Local energies for the Bose–Hubbard model on a Möbius ladder of four rungs

The bonds ⟨ij⟩ are 1–2, 1–5, 1–8, 2–3, 2–6, 3–4, 3–7, 4–5, 4–8, 5–6, 6–7, 7–8. N bosons have H = −Σ t(bᵢ†bⱼ + bⱼ†bᵢ) + Σ U nᵢ(nᵢ − 1)/2. Enclose the lowest eigenvalue E₀ for
  (a) N = 3; t = 3; U = 2
  (b) N = 3; t = 1; U = 20

Bounds are rounded outwards (lower ones down, upper ones up). Percentages come from the rounded numbers as printed.

(a) Use the symmetric wavefunction ψ of the N positions, labelled by the sites' occupations. A hop from a site with n bosons then carries a factor n. No off-diagonal element is positive, so by Perron–Frobenius some ground state is nonnegative and has every symmetry. Up to the site permutations (1 2 3 4 5 6 7 8) and (1 3)(4 8)(5 7), the amplitudes (with their weights) are ψ₁ on 30000000 (8), ψ₂ on 21000000 (48), ψ₃ on 20100000 (48), ψ₄ on 20010000 (48), ψ₅ on 20001000 (24), ψ₆ on 11100000 (48), ψ₇ on 11010000 (96), ψ₈ on 11001000 (96), ψ₉ on 10101000 (48), ψ₁₀ on 10100100 (48). The weight w counts the configurations that share an amplitude, times N!/Π nᵢ!. H is symmetric for the squared norm Σ wψ², and ⟨H⟩ = Σ wψ(Hψ)/Σ wψ². On the amplitudes, H acts as
  (Hψ)₁ = 6ψ₁ − 18ψ₂ − 9ψ₅
  (Hψ)₂ = −3ψ₁ − 4ψ₂ − 3ψ₃ − 3ψ₄ − 6ψ₆ − 6ψ₈
  (Hψ)₃ = −3ψ₂ − ψ₃ − 3ψ₄ − 6ψ₆ − 6ψ₇ − 6ψ₉
  (Hψ)₄ = −3ψ₂ − 3ψ₃ + 2ψ₄ − 3ψ₅ − 6ψ₇ − 12ψ₈
  (Hψ)₅ = −3ψ₁ − 6ψ₄ − 4ψ₅ − 12ψ₈
  (Hψ)₆ = −6ψ₂ − 6ψ₃ − 12ψ₇ − 3ψ₁₀
  (Hψ)₇ = −3ψ₃ − 3ψ₄ − 6ψ₆ − 6ψ₇ − 3ψ₈ − 3ψ₉ − 3ψ₁₀
  (Hψ)₈ = −3ψ₂ − 6ψ₄ − 3ψ₅ − 3ψ₇ − 6ψ₈ − 3ψ₉ − 3ψ₁₀
  (Hψ)₉ = −6ψ₃ − 6ψ₇ − 6ψ₈ − 3ψ₉ − 6ψ₁₀
  (Hψ)₁₀ = −3ψ₆ − 6ψ₇ − 6ψ₈ − 6ψ₉ − 6ψ₁₀
The row sums are −21, −25, −25, −25, −25, −27, −27, −27, −27, −27, so E₀ ≥ −27 (Gershgorin).

For any positive ψ, the lowest level is a weighted average of the entry-by-entry ratios Hψ/ψ, as the overlap of ψ with that nonnegative ground state shows. So the least ratio is a lower bound (Barta), while ⟨H⟩ is an upper bound. ψ = (13, 16, 17, 16, 15, 18, 18, 17, 18, 18) gives Hψ = (−345, −412, −437, −424, −399, −468, −474, −453, −474, −480), with ratios of about −26.54, −25.75, −25.71, −26.5, −26.6, −26, −26.33, −26.65, −26.33, −26.67. The least gives E₀ ≥ −80/3 ≥ −26.6667, and ⟨H⟩ = (−35880 − 316416 − 356592 − 325632 − 143640 − 404352 − 819072 − 739296 − 409536 − 414720)/(1352 + 12288 + 13872 + 12288 + 5400 + 15552 + 31104 + 27744 + 15552 + 15552) ≤ −26.3107.

ψ = (56, 67, 71, 70, 67, 76, 78, 75, 78, 80) gives Hψ = (−1473, −1765, −1874, −1843, −1756, −2004, −2046, −1980, −2058, −2094), with ratios of about −26.30, −26.34, −26.39, −26.33, −26.21, −26.37, −26.23, −26.4, −26.38, −26.175. The least gives E₀ ≥ −132/5 = −26.4, and ⟨H⟩ = (−659904 − 5676240 − 6386592 − 6192480 − 2823648 − 7310592 − 15320448 − 14256000 − 7705152 − 8040960)/(25088 + 215472 + 241968 + 235200 + 107736 + 277248 + 584064 + 540000 + 292032 + 307200) ≤ −26.3169.

Hence −26.4 ≤ E₀ ≤ −26.3169, a gap of 0.32% of the trial energy's depth below the best unsymmetrized configuration (at 0). Numerically (uncertified) E₀ ≈ −26.3173, so the lower bound has over 99% of the slack.

(b) Now
  (Hψ)₁ = 60ψ₁ − 6ψ₂ − 3ψ₅
  (Hψ)₂ = −ψ₁ + 18ψ₂ − ψ₃ − ψ₄ − 2ψ₆ − 2ψ₈
  (Hψ)₃ = −ψ₂ + 19ψ₃ − ψ₄ − 2ψ₆ − 2ψ₇ − 2ψ₉
  (Hψ)₄ = −ψ₂ − ψ₃ + 20ψ₄ − ψ₅ − 2ψ₇ − 4ψ₈
  (Hψ)₅ = −ψ₁ − 2ψ₄ + 18ψ₅ − 4ψ₈
  (Hψ)₆ = −2ψ₂ − 2ψ₃ − 4ψ₇ − ψ₁₀
  (Hψ)₇ = −ψ₃ − ψ₄ − 2ψ₆ − 2ψ₇ − ψ₈ − ψ₉ − ψ₁₀
  (Hψ)₈ = −ψ₂ − 2ψ₄ − ψ₅ − ψ₇ − 2ψ₈ − ψ₉ − ψ₁₀
  (Hψ)₉ = −2ψ₃ − 2ψ₇ − 2ψ₈ − ψ₉ − 2ψ₁₀
  (Hψ)₁₀ = −ψ₆ − 2ψ₇ − 2ψ₈ − 2ψ₉ − 2ψ₁₀
The row sums are 51, 11, 11, 11, 11, −9, −9, −9, −9, −9, so E₀ ≥ −9.

ψ = (1, 1, 1, 1, 1, 4, 4, 3, 4, 5) gives Hψ = (51, 1, −7, −3, 3, −25, −30, −23, −30, −36), with ratios of about 51, 1, −7, −3, 3, −6.25, −7.5, −7.67, −7.5, −7.2. The least gives E₀ ≥ −23/3 ≥ −7.6667, and ⟨H⟩ = (408 + 48 − 336 − 144 + 72 − 4800 − 11520 − 6624 − 5760 − 8640)/(8 + 48 + 48 + 48 + 24 + 768 + 1536 + 864 + 768 + 1200) = −2331/332 ≤ −7.0210.

ψ = (1, 2, 4, 3, 2, 11, 13, 10, 14, 16) gives Hψ = (42, −14, −5, −14, −11, −80, −95, −73, −100, −117), with ratios of about 42, −7, −1.25, −4.67, −5.5, −7.27, −7.31, −7.3, −7.14, −7.31. The least gives E₀ ≥ −117/16 = −7.3125, and ⟨H⟩ = (336 − 1344 − 960 − 2016 − 528 − 42240 − 118560 − 70080 − 67200 − 89856)/(8 + 192 + 768 + 432 + 96 + 5808 + 16224 + 9600 + 9408 + 12288) = −7008/979 ≤ −7.1583.

Hence −7.3125 ≤ E₀ ≤ −7.1583, a gap of 2.2% of the trial energy's depth below the best unsymmetrized configuration (at 0). Numerically E₀ ≈ −7.1866, so the lower bound has 82% of the slack.